Thermal magnetization of the spin-½ XY ferromagnet in a field on the dual bow-tie lattice with two types of bond at T = 12

The infinite dual bow-tie lattice has sites A, B and C in each cell (x,y). With a bare letter meaning cell 0, the bonds of type 1 are the translates of A–B, A–B(1,0), B–C and B–C(−1,0); those of type 2 are the translates of A–C(0,−1). Each site has Pauli matrices X, Y, Z, and H is the sum of −XᵢXⱼ − YᵢYⱼ over bonds of type 1, −(1/4) XᵢXⱼ − (1/4) YᵢYⱼ over bonds of type 2 and −2 Zᵢ over sites. Bound ⟨Z₁⟩, where spin 1 is on A, in any equilibrium state at temperature T = 12 that has all of H's symmetries.

Bounds are rounded outwards (lower ones down, upper ones up), unless marked "about". Gaps come from the printed numbers.

In equilibrium no local operator a can lower the free energy, which gives the energy–entropy balance ⟨a†[H,a]⟩/T ≥ ⟨a†a⟩ ln(⟨a†a⟩/⟨aa†⟩). The right side is convex, and so at least its tangent (1 + t)⟨a†a⟩ − c⟨aa†⟩ whenever c ≥ eᵗ.

Number the nearby sites 2 = B, 3 = B(1,0), 4 = C(0,−1), 5 = A(−1,0), 6 = C, 7 = C(−1,0). Then [H, X₁] = 2iZ₁Y₂ + 2iZ₁Y₃ + (1/2)iZ₁Y₄ − 4iY₁ and [H, Z₁] = 2iY₁X₂ − 2iX₁Y₂ + 2iY₁X₃ − 2iX₁Y₃ + (1/2)iY₁X₄ − (1/2)iX₁Y₄, and so on. Symmetry, with complex conjugation, reduces the averages needed below to m₁ = ⟨Z₁⟩, m₂ = ⟨X₁X₂⟩, m₃ = ⟨X₁X₄⟩, m₄ = ⟨Z₁Z₂⟩, m₅ = ⟨X₁X₅⟩, m₆ = ⟨X₁X₆⟩, m₇ = ⟨X₁X₇⟩, m₈ = ⟨X₂X₃⟩ and m₉ = ⟨X₂X₄⟩. Each inequality is scaled to whole numbers.

For a lower bound:
a = X₁ + iY₁ has ⟨a†a⟩ = 2 − 2m₁, ⟨aa†⟩ = 2 + 2m₁ and ⟨a†[H,a]⟩ = −8 + 8m₁ + 8m₂ + m₃, and with t = −1/8, c = 23/26 gives −101 + 653m₁ + 104m₂ + 13m₃ ≥ 0.
a = Z₂ + iX₁Y₂ − iY₁X₂ − Z₁ has ⟨a†a⟩ = 4 + 8m₂ − 4m₄, ⟨aa†⟩ = 4 − 8m₂ − 4m₄ and ⟨a†[H,a]⟩ = 16 + 64m₂ + 2m₃ − 16m₄ + 8m₅ + 8m₆ + 8m₇ + 8m₈ + 2m₉, and with t = 1/2, c = 5/3 gives 12 − 120m₂ + m₃ − 12m₄ + 4m₅ + 4m₆ + 4m₇ + 4m₈ + m₉ ≥ 0.
Added with weights 5, 4, these make −457 + 3265m₁ + 40m₂ + 69m₃ − 48m₄ + 16m₅ + 16m₆ + 16m₇ + 16m₈ + 4m₉ ≥ 0. As no m exceeds 1 in size, m₁ ≥ 232/3265, about 0.071.

For an upper bound:
a = X₁ − iY₁ has ⟨a†a⟩ = 2 + 2m₁, ⟨aa†⟩ = 2 − 2m₁ and ⟨a†[H,a]⟩ = 8 + 8m₁ + 8m₂ + m₃, and with t = 1/2, c = 5/3 gives 12 − 68m₁ + 8m₂ + m₃ ≥ 0.
a = Z₂ + iX₁Y₂ − iY₁X₂ − Z₁ has ⟨a†a⟩ = 4 + 8m₂ − 4m₄, ⟨aa†⟩ = 4 − 8m₂ − 4m₄ and ⟨a†[H,a]⟩ = 16 + 64m₂ + 2m₃ − 16m₄ + 8m₅ + 8m₆ + 8m₇ + 8m₈ + 2m₉, and with t = 1/2, c = 5/3 gives 12 − 120m₂ + m₃ − 12m₄ + 4m₅ + 4m₆ + 4m₇ + 4m₈ + m₉ ≥ 0.
Added with weights 14, 1, these make 180 − 952m₁ − 8m₂ + 15m₃ − 12m₄ + 4m₅ + 4m₆ + 4m₇ + 4m₈ + m₉ ≥ 0. As no m exceeds 1 in size, m₁ ≤ 29/119, about 0.244.

Imposing this for every a on k connected sites, at 12 equally spaced t up to ±0.6875, with stationarity and positive density matrices on k + 1 sites, is a semidefinite program. Gaps are relative to the last interval's midpoint, 0.163.
k | shapes of k sites | unknown averages | m₁ ≥ | m₁ ≤ | gap | time
1 | 2 | 6 | −0.018 | 0.286 | 187% | 0.1 s
2 | 2 | 32 | 0.143 | 0.181 | 23% | 0.3 s
3 | 5 | 194 | 0.149 | 0.176 | 17% | 8 s

At k = 3, the range is [−1.000, 1.000] without the balance inequalities, [0.149, 0.243] with only the negative t, [0.126, 0.176] with only the positive t, and [0.148, 0.179] with four t up to ±0.5625. Leaving out stationarity gives [0.148, 0.177]. At other temperatures, with the t spaced to suit, it is [0.040, 0.043] at T = 48, [0.079, 0.087] at T = 24, [0.255, 0.351] at T = 6 and [0.345, 0.616] at T = 3.